Low levels of a Klapisch-type model potential, bounded by tangent power laws

In the continuum in three dimensions, H = −½∇² + V(r) in atomic units, with V(r) = −(1 + 10e^(−4r) + 10r e^(−2r))/r. A level (n,ℓ) has n radial nodes and angular momentum ℓ. Bound (0,0), (0,1), (1,0), (0,3), (2,0), (1,2), (0,4), (2,1) and (1,3), with errors relative to each level's binding energy.

Bounds are rounded outwards (lower ones down, upper ones up). Errors and gaps come from the printed numbers; errors marked "under" are worst cases, rounded up.

Here V′ = 1/r² + 20e^(−2r) + 10(1 + 4r)e^(−4r)/r² is positive, and V″ = −2/r³ − 40e^(−2r) − 20(1 + 4r + 8r²)e^(−4r)/r³. If V is a convex function of h(r), each tangent c + a h lies below V and bounds every level from below, by min–max. Concavity gives upper bounds. Any contact radius t is valid. The tables round the best t, and give the tangent's a and c, the level in the potential a h, and the bound that results. Errors are measured from the middle of the node count's intervals, in the last table.

For h = −1/r, rV″ + 2V′ = 40(1 − r − 4e^(−2r))e^(−2r) is negative, so V is concave in h. Then a = 1 + 20t²e^(−2t) + (10 + 40t)e^(−4t) and c = (20t − 10)e^(−2t) + 40e^(−4t). The Coulomb levels give E ≤ c − 0.5a²/N², with N = n + ℓ + 1. This is best where t³V′ = t + 20t³e^(−2t) + 10t(1 + 4t)e^(−4t) equals N².
level | N | t | a | c | level of a h | upper | error
(0,0) | 1 | 0.094 | 10.594 | 20.74 | −56.12 | −35.3 | 4.9%
(0,1) | 2 | 0.7 | 5.727 | 3.419 | −4.100 | −0.68 | 53%
(1,0) | 2 | 0.7 | 5.727 | 3.419 | −4.100 | −0.68 | 73%
(0,3) | 4 | 16 | 1.000000 | 4×10⁻¹² | −0.03125000 | −0.0312499 | 0.018%
(2,0) | 3 | 9 | 1.000 | 3×10⁻⁶ | −0.0556 | −0.055 | 76%
(1,2) | 4 | 16 | 1.0000 | 4×10⁻¹² | −0.031250 | −0.03124 | 1.7%
(0,4) | 5 | 25 | 1.00000000 | 9×10⁻²⁰ | −0.0200000000 | −0.019999999 | under 0.0002%
(2,1) | 4 | 16 | 1.000 | 4×10⁻¹² | −0.03125 | −0.0312 | 43%
(1,3) | 5 | 25 | 1.000000 | 9×10⁻²⁰ | −0.02000000 | −0.0199999 | 0.023%

From below, V ≥ −11/r gives E ≥ −60.5/N²: −60.5 for (0,0), −15.2 for (0,1), −15.2 for (1,0), −3.79 for (0,3), −6.73 for (2,0), −3.79 for (1,2), −2.42 for (0,4), −3.79 for (2,1) and −2.42 for (1,3).

A validated node count gives the true levels. They are shown with the gap between the best bounds above, the uncertified mean radius, and the local power 1 + rV″/V′ there:
level | E between | envelope gap | ⟨r⟩ | power
(0,0) | −37.11 and −37.10 | 68% | 0.145 | −1.13
(0,1) | −1.439 and −1.438 | 1010% | 0.811 | −1.59
(1,0) | −2.489 and −2.488 | 583% | 0.793 | −1.59
(0,3) | −0.03125543 and −0.03125542 | 12000% | 18.0 | −1.00
(2,0) | −0.2254 and −0.2253 | 2960% | 3.49 | −1.92
(1,2) | −0.031789 and −0.031788 | 11800% | 20.5 | −1.00
(0,4) | −0.02000003 and −0.02000002 | 12000% | 27.5 | −1.00
(2,1) | −0.05435 and −0.05434 | 6920% | 12.9 | −1.00
(1,3) | −0.02000449 and −0.02000448 | 12000% | 31.5 | −1.00

Of the eight steps between these levels in order of energy, the envelopes prove (0,0) < (1,0). Concavity in −1/r itself (Baumgartner–Grosse–Martin) puts (1,0) below (0,1), (1,2) below (0,3), (2,1) below (1,2) and (1,3) below (0,4), in fact by 1.1, 0.00053, 0.023 and 4.5×10⁻⁶.